²⁶Mg in Elliott's model with pairing: Casimir bounds

²⁶Mg is modelled as four protons and six neutrons in the sd shell, a finite basis of six oscillator orbitals, outside ¹⁶O. In MeV,
H = −0.02 Q·Q − 0.2 P,
where Q = Σ √(16π/5) r²Y₂ is Elliott's quadrupole operator within the shell (oscillator length 1), and P is isovector pairing, which has the eigenvalue 6 on one fully coherent L = S = 0 pair. Bound the ground-state energy E.

After allowing for any numerical error, bounds are rounded outwards (lower ones down, upper ones up). Gaps come from the printed numbers.

E is at least the sum of the terms' separate minima, which group theory bounds. Q·Q = 4C − 3L(L + 1) ≤ 4C, with the SU(3) Casimir C = λ² + μ² + λμ + 3λ + 3μ. The orbital symmetry is a Young diagram of 10 boxes, with at most four columns (for the four spin–isospin states), the first two holding at least 6. Its greatest C comes from giving its rows to orbitals (n_z, n_x, n_y) in an extreme order, with λ = Σ(n_z − n_x) and μ = Σ(n_x − n_y). For [4 4 2],
4·(2,0,0) + 4·(1,1,0) + 2·(1,0,1) = (14, 4, 2), so (λ, μ) = (10, 2) and C = 160.
Another order gives 4·(2,0,0) + 4·(1,1,0) + 2·(0,2,0) = (12, 8, 0), so (λ, μ) = (4, 8) and C = 148.
The best eight of the 16 diagrams are:
diagram | quanta | (λ, μ) | C | −0.08 C
[4 4 2] | (14, 4, 2) | (10, 2) | 160 | −12.8
[4 3 3] | 4·(2,0,0) + 3·(1,1,0) + 3·(1,0,1) = (14, 3, 3) | (11, 0) | 154 | −12.32
[4 4 1 1] | 4·(2,0,0) + 4·(1,1,0) + (1,0,1) + (0,2,0) = (13, 6, 1) | (7, 5) | 145 | −11.6
[4 3 2 1] | 4·(2,0,0) + 3·(1,1,0) + 2·(1,0,1) + (0,2,0) = (13, 5, 2) | (8, 3) | 130 | −10.4
[4 3 1 1 1] | 4·(2,0,0) + 3·(1,1,0) + (1,0,1) + (0,2,0) + (0,1,1) = (12, 6, 2) | (6, 4) | 106 | −8.48
[4 2 2 2] | 4·(2,0,0) + 2·(1,1,0) + 2·(1,0,1) + 2·(0,2,0) = (12, 6, 2) | (6, 4) | 106 | −8.48
[3 3 3 1] | 3·(2,0,0) + 3·(1,1,0) + 3·(0,2,0) + (1,0,1) = (10, 9, 1) | (1, 8) | 100 | −8
[4 2 2 1 1] | 4·(2,0,0) + 2·(1,1,0) + 2·(1,0,1) + (0,2,0) + (0,1,1) = (12, 5, 3) | (7, 2) | 94 | −7.52

The SO(5) quasi-spin Casimir gives P = (10 − v)(20 − v)/8 + [t(t + 1) − T(T + 1)]/2, when v nucleons of isospin t are unpaired. For T ≥ 1, its greatest values are 24 at (v, t, T) = (0, 0, 1), 19 at (0, 0, 3), 18 at (2, 1, 1), 16 at (2, 1, 2) and 15 at (2, 0, 2). Together, E ≥ −12.8 − 0.2·24 = −17.6 MeV.

The density-matrix conditions DQG (⟨O†O⟩ ≥ 0 for O quadratic in the nucleon operators) and T1, T2 (⟨O†O + OO†⟩ ≥ 0 for cubic O), averaged over isospin with ⟨T²⟩ ≥ 2, treat the terms together. The caps Q·Q ≤ 640 and P ≤ 24 can be added to them. Gaps to the best upper bound are shares of the quadrupole energy's cap, 12.8 MeV, and the relaxations' means are uncertified.
method | bound | gap | ⟨Q·Q⟩ | ⟨P⟩ | time
separate minima | ≥ −17.60 | 17% | – | – | –
DQG | ≥ −22.43 | 55% | 888.59 | 23.28 | 80 ms
DQG, caps | ≥ −17.60 | 17% | 640.00 | 24.00 | 70 ms
DQG, T1, T2 | ≥ −16.39 | 8.0% | 655.75 | 16.36 | 0.7 s
DQG, T1, T2, caps | ≥ −16.34 | 7.6% | 640.00 | 17.67 | 0.6 s
Hartree–Fock | ≤ −12.78 | – | 569.41 | 7.00 | 80 ms
diagonalization | ≤ −15.37 | – | 610.59 | 15.84 | 3 s

The DQG optimum exceeds Q·Q's cap by 248.59. Adding one cap alone raises its bound to −17.61 for Q·Q, and the other changes nothing to these digits. With T1 and T2, the optimum exceeds Q·Q's cap by 15.75. In the best trial state, the terms fall short of their caps by 0.02·(640 − 610.59) ≈ 0.59 MeV (Q·Q) and 0.2·(24 − 15.84) ≈ 1.63 MeV (P). In all, −16.34 ≤ E ≤ −15.37 MeV, with the lower bound from the row for DQG, T1, T2 and caps, whose own certificate isn't printed. Since no other term can pass its cap, the ground state has ⟨Q·Q⟩ ≥ (15.37 − 0.2·24)/0.02 ≥ 528.